Temple and Schur bounds for Fe₅ as a sulfide-bridged cubane with a dangling site

Sites 1, 2, 3, 5 are Fe³⁺ (s = 5/2); site 4 is Fe²⁺ (s = 2). H = Σ J Sᵢ·Sⱼ over 7 bonds (model values, cm⁻¹):
J = 330 on 2–3
J = 300 on 1–2, 1–3
J = 200 on 4–5
J = 100 on 1–4, 2–4, 3–4
Bound E(S), the lowest energy of total spin S, and find the ground state's spin.

Bounds are rounded outwards (lower ones down, upper ones up), and the squared elements w and the terms of Schur's sum are rounded up. Errors and differences come from the printed numbers.

With S(…) summing spins, H is H₀ = 330 S₂·S₃ + 300 S₁·S(2,3) + 100 S(1,2,3,5)·S₄ plus V = 100 S₄·S₅. If S(2,3), S(1,2,3) and S(1,2,3,5) have spins a, b and c, H₀ has Kambe's levels ε = 15 a(a+1) + 150 b(b+1) − 50 c(c+1) + 50 S(S+1) − 4500. Also 100 S₄·S₅ ≥ −100×2×(5/2 + 1) = −700.

By Weyl, a sector's nth level is at least its nth ε − 700; ρ is this bound for n = 2. Its first Kambe state has ⟨H⟩ = η ≥ E, where each bond of V adds J × projection factors × the dot product of the groups it joins. V's squared elements w to other states follow from 6j symbols, and only nonzero ones are listed. Temple gives E ≥ η − Σw/(ρ − η) if η < ρ. The Schur complement gives E ≥ L if L < ρ and Σ w/(ε − 700 − L) ≤ η − L.

S = 1, 60 multiplets: (a, b, c) = (2, 1/2, 3) at ε = −4797.5, (3, 1/2, 3) at −4707.5, (2, 1/2, 2) at −4497.5, (3, 1/2, 2) at −4407.5, …
  η = −4797.5 + 100×(5/6)×(−8) = −32785/6, between −5464.1667 and −5464.1666, and ρ = −5407.5.
  To (2, 1/2, 2) at −4497.5: w = 100²×7/18 < 3888.9
  Temple: E ≥ −5464.1667 − 3888.9/56.6666 ≥ −5532.80, worse than Weyl's −5497.5.
  Schur: L = −5478.03 works, as 3888.9/280.53 ≤ 13.8627 ≤ 13.8633.

S = 0, 21 multiplets: (a, b, c) = (2, 1/2, 2) at ε = −4597.5, (3, 1/2, 2) at −4507.5, (1, 3/2, 2) at −4207.5, (2, 3/2, 2) at −4147.5, …
  η = −4597.5 + 100×(7/6)×(−6) = −5297.5, and ρ = −5207.5.
  Every w vanishes, so E = η.

S = 2, 90 multiplets: (a, b, c) = (1, 3/2, 4) at ε = −4607.5, (2, 1/2, 3) at −4597.5, (2, 3/2, 4) at −4547.5, (3, 1/2, 3) at −4507.5, …
  η = −4607.5 + 100×(5/8)×(−10) = −5232.5, and ρ = −5297.5.
  To (1, 3/2, 3) at −4207.5: w = 100²×135/112 < 12054
  Temple fails, as η ≥ ρ.
  Schur: L = −5297.51 works, as 12054/390.01 ≤ 30.907 ≤ 65.01. Only L < ρ stops L from rising, although V doesn't couple the first state to the second.

Diagonalization certifies −5474.0565 ≤ E(1) ≤ −5474.0564. Errors from that upper end, relative to η − E ≈ −5464.1666 + 5474.0564 = 9.8898, with Schur and Ritz keeping the lowest Kambe states exactly:
  Weyl: ≥ −5497.5 (237%)
  Temple: ≥ −5532.80 (594%)
  1 to 2 states: ≥ −5478.03 (40%), ≤ −5464.1666 (100%)
  3 states: ≥ −5474.0565 (<0.01%), ≤ −5474.0564 (<0.01%)
Second-order perturbation theory, −5464.1666 − 3888.9/300 ≈ −5477.13, is too low by 31% of η − E.

For other spins Weyl gives E(3) ≥ −5007.5 from (1, 3/2, 4), E(4) ≥ −4607.5 from (1, 3/2, 4), E(5) ≥ −4107.5 from (1, 3/2, 4), and no less for the rest. So S = 1 is lowest, by between −5297.51 + 5474.0564 = 176.5464 and −5297.5 + 5474.0565 = 176.5565 cm⁻¹.